Local-energy lower bounds in the S sector of charges −2, −1, +5 with masses 1, 1, 12

Particles 1, 2 and 3 have charges −2, −1, +5 and masses 1, 1, 12, and move in continuous space. With ħ = 1,
H = p₁²/2 + p₂²/2 + p₃²/24 − 10/r₁ − 5/r₂ + 2/r₁₂,
where r₁ and r₂ are measured from particle 3 and p₃ = −p₁ − p₂.
The S sector has L = 0 and even parity. Its continuum starts at E∞ = −46.15384615…, the 1s energy of the pair (1, 3), whose reduced mass is about 0.9231. Bound the bottom E₁ of its spectrum from below without knowing any higher level, with gaps relative to the binding energy B = E∞ − E₁.

Bounds and the final range are rounded outwards (lower ends down, upper ends up). Gaps come from the printed numbers.

Barta's inequality. Take φ = exp(−S), which needn't be normalizable. Writing ψ = φf gives ⟨H⟩ = ∫ |φ|² Σᵢ|∇ᵢf|²/(2mᵢ) + ⟨Hφ/φ⟩, so E₁ is at least the infimum of the local energy Hφ/φ = V + Σᵢ(ΔᵢS − |∇ᵢS|²)/(2mᵢ). The poles of the potential V cancel if S's slope in each distance is exactly that pair's reduced mass times its attraction, here (12/13) × 10, (12/13) × 5 and −0.5 × 2. That gives S₀ = (120/13)r₁ + (60/13)r₂ − r₁₂ and, with θᵢ the angle at particle i,
Hφ/φ = −763/13 + (120/13) cos θ₁ + (60/13) cos θ₂ − (600/169) cos θ₃.
This is least on a straight line, since a stationary triangle would need all three cosines' coefficients to share a strict sign. With particle 1, 2 or 3 in the middle it is −11299/169, −9739/169 or −6979/169, so E₁ ≥ −11299/169. Dropping the repulsion and p₃² gives −62.5, which is better. From above, 140 Hylleraas terms give E₁ ≤ −51.0395, which sets the scale B ≈ 4.886.

Cubic corrections. Take S = S₀ + P/(ℓ² + r₁² + r₂²) with ℓ = 0.2, where the cubic P leaves those slopes unchanged wherever two particles meet. Hφ/φ is concave in P, so the best P solves a convex problem. Its terms were dropped one at a time, always the one least missed on a sample of triangles. The table admits them in the reverse order, and gives the best bound so far:
term added | E₁ ≥ | gap/B
r₂(r₁² − r₁₂²) | −11299/169 | 3.2
r₁² | −64.2 | 2.7
r₁³ | −63.8 | 2.6
[r₁r₂(r₁ + r₂ − r₁₂) + r₁₂(r₁² + r₂²)/2] | −60.91 | 2.0
r₁(r₂² − r₁₂²) | −58.27 | 1.5
r₁₂³ | −57.37 | 1.3
r₂³ | −55.94 | 1.0
r₂² | −54.58 | 0.72
r₁₂² | −54.48 | 0.70
r₁₂(r₁² − r₂²) | −54.48 | 0.70
With all the terms, ℓ = 0.06 gives −55.28, ℓ = 0.5 gives −54.68 and ℓ = 1 gives −55.81.

Certificates. Clearing denominators turns Hφ/φ − E into a polynomial of degree 11, and its Bernstein coefficients are checked to be nonnegative on boxes of size and shape that cover all triangles, however large. With P's coefficients rounded, which can cost a little,
P = 0.13r₁² − 0.61r₁³ − 0.74r₂(r₁² − r₁₂²) + 0.4[r₁r₂(r₁ + r₂ − r₁₂) + r₁₂(r₁² + r₂²)/2] proves E₁ ≥ −60.95;
P = 0.23r₁² − 1.2r₁³ − 0.14r₁₂³ − 0.62r₁(r₂² − r₁₂²) − 0.69r₂(r₁² − r₁₂²) + 0.75[r₁r₂(r₁ + r₂ − r₁₂) + r₁₂(r₁² + r₂²)/2] proves E₁ ≥ −57.68;
P = 0.271r₁² + 0.167r₂² − 1.53r₁³ − 0.844r₂³ − 0.426r₁₂³ − 0.8r₁(r₂² − r₁₂²) − 1.03r₂(r₁² − r₁₂²) + 0.964[r₁r₂(r₁ + r₂ − r₁₂) + r₁₂(r₁² + r₂²)/2] proves E₁ ≥ −54.61. On a few triangles, the local energy of S₀ compares as follows with that for the last P, whose three parts use the unrounded slopes:
r₁, r₂, r₁₂ | Hφ/φ for S₀ | S's three slopes | V | terms linear in S | quadratic term | Hφ/φ
0.07, 0.14, 0.14 | −53.2 | 9.43, 4.74, −0.483 | −164.3 | 174.1 | −58.3 | −48.5
0.07, 0.14, 0.21 | −41.3 | 9.58, 5.05, −0.534 | −169.0 | 182.2 | −52.0 | −38.8
0.07, 0.35, 0.42 | −41.3 | 9.37, 4.17, −0.0310 | −152.4 | 156.9 | −53.3 | −48.8
0.14, 0.07, 0.07 | −57.6 | 8.96, 4.73, −0.661 | −114.3 | 122.1 | −56.8 | −49.0
0.14, 0.7, 0.7 | −53.6 | 9.19, 3.65, 0.258 | −75.7 | 76.6 | −54.5 | −53.6
0.28, 0.35, 0.07 | −66.9 | 8.60, 4.22, −0.677 | −21.4 | 28.1 | −56.2 | −49.5
0.35, 0.14, 0.28 | −53.9 | 7.86, 4.79, −0.129 | −57.1 | 59.5 | −47.2 | −44.8
0.42, 0.56, 0.7 | −49.5 | 8.25, 4.08, 0.247 | −29.881 | 27.314 | −47.977 | −50.544

What holds the cubic bound down at ℓ = 0.2. The dual optimum (uncertified) is a distribution over the triangles where Hφ/φ is least. Each row merges nearby triangles and shows the heaviest:
weight | r₁, r₂, r₁₂
58% | 0.155, 0.306, 0.394
13% | infinitely large, as 1.00 : 1.00 : ≈ 0 (flat)
11% | infinitely large, as ≈ 0 : 1.00 : 1.00 (flat)
10% | 0.103, 0.103, ≈ 0 (flat)
5% | ≈ 0, 0.331, 0.331 (flat)
3% | 0.171, ≈ 0, 0.171 (flat)
< 1% | all others

Higher degrees. Take S = S₀ + P/(ℓ² + r₁² + r₂²)ⁿ, with P of degree 2n + 1 and ℓ from a coarse scan:
n | coefficients | ℓ | E₁ ≥ | gap/B | seconds
1 | 10 | 0.2 | −54.48 | 0.70 | 1
2 | 40 | 0.3 | −51.488 | 0.092 | 4
3 | 98 | 0.2 | −51.1284 | 0.018 | 30
So −51.1284 ≤ E₁ ≤ −51.0395. The binding energy lies between 4.8856 and 4.9746.